Onsager's lower bound for Yb⁵⁷⁺

Yb⁵⁷⁺ (aluminium-like ytterbium) has 13 electrons and a fixed nucleus, with H = Σᵢ(−½∇ᵢ² − 70/rᵢ) + W (continuum, nonrelativistic, atomic units), where W sums 1/rᵢⱼ over 78 pairs. Bound its lowest energy E by replacing W with a one-electron potential.

Bounds are rounded outwards (lower ones down, upper ones up). Gaps and percentages come from the printed numbers.

The Hartree–Fock determinant [Ne] 3s² 3p ²P° gives E ≤ −9828. Its repulsion, 763, is a spherical Hartree energy of 891 less X = 128 for exchange and self-interaction. Dropping W leaves hydrogenic shells with 2, 8 and 3 electrons, so E ≥ −70²(2/2 + 8/8 + 3/18) ≥ −10617.

Smear each electron into a unit cloud ∝ exp(−|x − xᵢ|²/s²). By Newton's theorem two clouds repel by at most 1/rᵢⱼ, and the 13 clouds minus any screening charge σ have positive Coulomb energy, a square that we drop. If σ is a sum of Gaussians with charges q and radii a,

W ≥ Σᵢu(rᵢ) − D,  u(r) = Σq erf(r/√(a² + s²))/r − 1/(√(2π)s),  D = ΣΣqq′/√(π(a² + a′²)).

The electrons are now independent, so E is at least the sum of the 13 lowest levels of −½∇² − 70/r + u, less D. One Gaussian, with q = 11.8, a = 0.073 and s = 0.033, makes u = 11.8 erf(r/√0.006418)/r − 1/(0.033√(2π)) and D = 11.8²/(0.073√(2π)) ≤ 760.95. Sturm counts bound the levels from below, per electron: 1s² −2300.85, 2s² −505.56, 2p⁶ −495.20, 3s² −218.23, 3p −213.73, so E ≥ −9234.21 − 760.95 ≥ −9996.

Mean radii run from 0.022 to 0.21, so let each electron take, at each r, the allowed s that makes u largest. Each row refits the parameters (the first four rows start from the later ones), and its gap is measured from −9828.

Gaussians in σ | total charge | allowed widths | E ≥ | gap | gap/X | seconds
1 | 11.8 | 0.033 | −9996 | 168 | 1.31 | 0.4
3 | 13 | 0.032 | −9987 | 159 | 1.24 | 0.3
3 | 13.04 | 0.024, 0.055 | −9960 | 132 | 1.03 | 0.5
3 | 13 | 0.019, 0.035, 0.077 | −9949 | 121 | 0.945 | 0.4
1 | 11.3 | all | −9961 | 133 | 1.04 | 0.3
2 | 12.6 | all | −9943 | 115 | 0.898 | 0.4
3 | 13 | all | −9940 | 112 | 0.875 | 1

Of the first row's gap, more Gaussians alone remove 5.4%, free widths alone 21%, and both 33%.

With the single width 0.032, (q, a) = (1.4, 0.035), (7.3, 0.067), (4.3, 0.17) gives D ≤ 768.58 and, per electron, the lower bounds 1s² −2296.73, 2s² −505.79, 2p⁶ −495.20, 3s² −215.37, 3p −210.96, so E ≥ −9217.94 − 768.58 ≥ −9987.

The last row's (q, a) = (1.9, 0.022), (6.6, 0.065), (4.5, 0.17) gives D ≤ 826.96 (the unrounded sum of self-energies near 65.5, 267, 47.5 and cross terms near 206, 56.3, 184). At a few radii, with one term for each Gaussian and the smeared electron's self-energy last, adding the terms as rounded:

r | best s | u(r) | screened charge 70 − ru
0.01 | 0.015 | 77 + 111 + 30 − 27 = 191 | 68.1
0.02 | 0.017 | 66 + 108 + 30 − 23 = 181 | 66.4
0.05 | 0.027 | 36.4 + 90.4 + 28.7 − 14.8 = 140.7 | 63.0
0.1 | 0.046 | 18.9 + 61.0 + 26.0 − 8.7 = 97.2 | 60.3
0.2 | 0.093 | 9.5 + 32.6 + 19.3 − 4.3 = 57.1 | 58.6
0.5 | 0.25 | 3.78 + 13.12 + 8.83 − 1.60 = 24.13 | 57.9

Its lowest levels, beside those of the bare nucleus:

subshell | electrons | −70²/2n² | level ≥ | running sum
1s | 2 | −2450 | −2273.36 | −4546.72
2s | 2 | −613 | −501.71 | −5550.14
2p | 6 | −613 | −490.36 | −8492.30
3s | 2 | −272 | −208.30 | −8908.90
3p | 1 | −272 | −204.03 | −9112.93

So E ≥ −9112.93 − 826.96 ≥ −9940, and the gap of 112 is 1.1% of the upper bound's size and 15% of the repulsion. Deleting each Gaussian in turn, without refitting, costs 53, 256 and 45.

Evaluating each step in the determinant splits the gap (uncertified):

source | first row | last row
smearing | 84.2 | 51.6
square: clouds about their spherical mean | 73.2 | 59.4
square: that mean minus σ | 8.5 | 0.2
the rest: orbital relaxation, mesh and rounding | 2.1 | 0.8

The hole energy, u minus the potential of σ, stands in for exchange. Per electron:

orbital | ⟨r⟩ | s there | exchange | hole energy | ratio
1s | 0.022 | 0.017 | −24.2 | −36.6 | 1.5
2s | 0.090 | 0.042 | −8.96 | −15.7 | 1.8
2p | 0.076 | 0.036 | −8.78 | −17.9 | 2.0
3s | 0.21 | 0.098 | −3.03 | −7.01 | 2.3
3p | 0.20 | 0.093 | −3.35 | −7.59 | 2.3

Summed over the determinant's electrons, hole energies overshoot exchange by 25, 68 and 12 in shells n = 1, 2 and 3. The gap is 55% of the 3p orbital's binding energy, 202.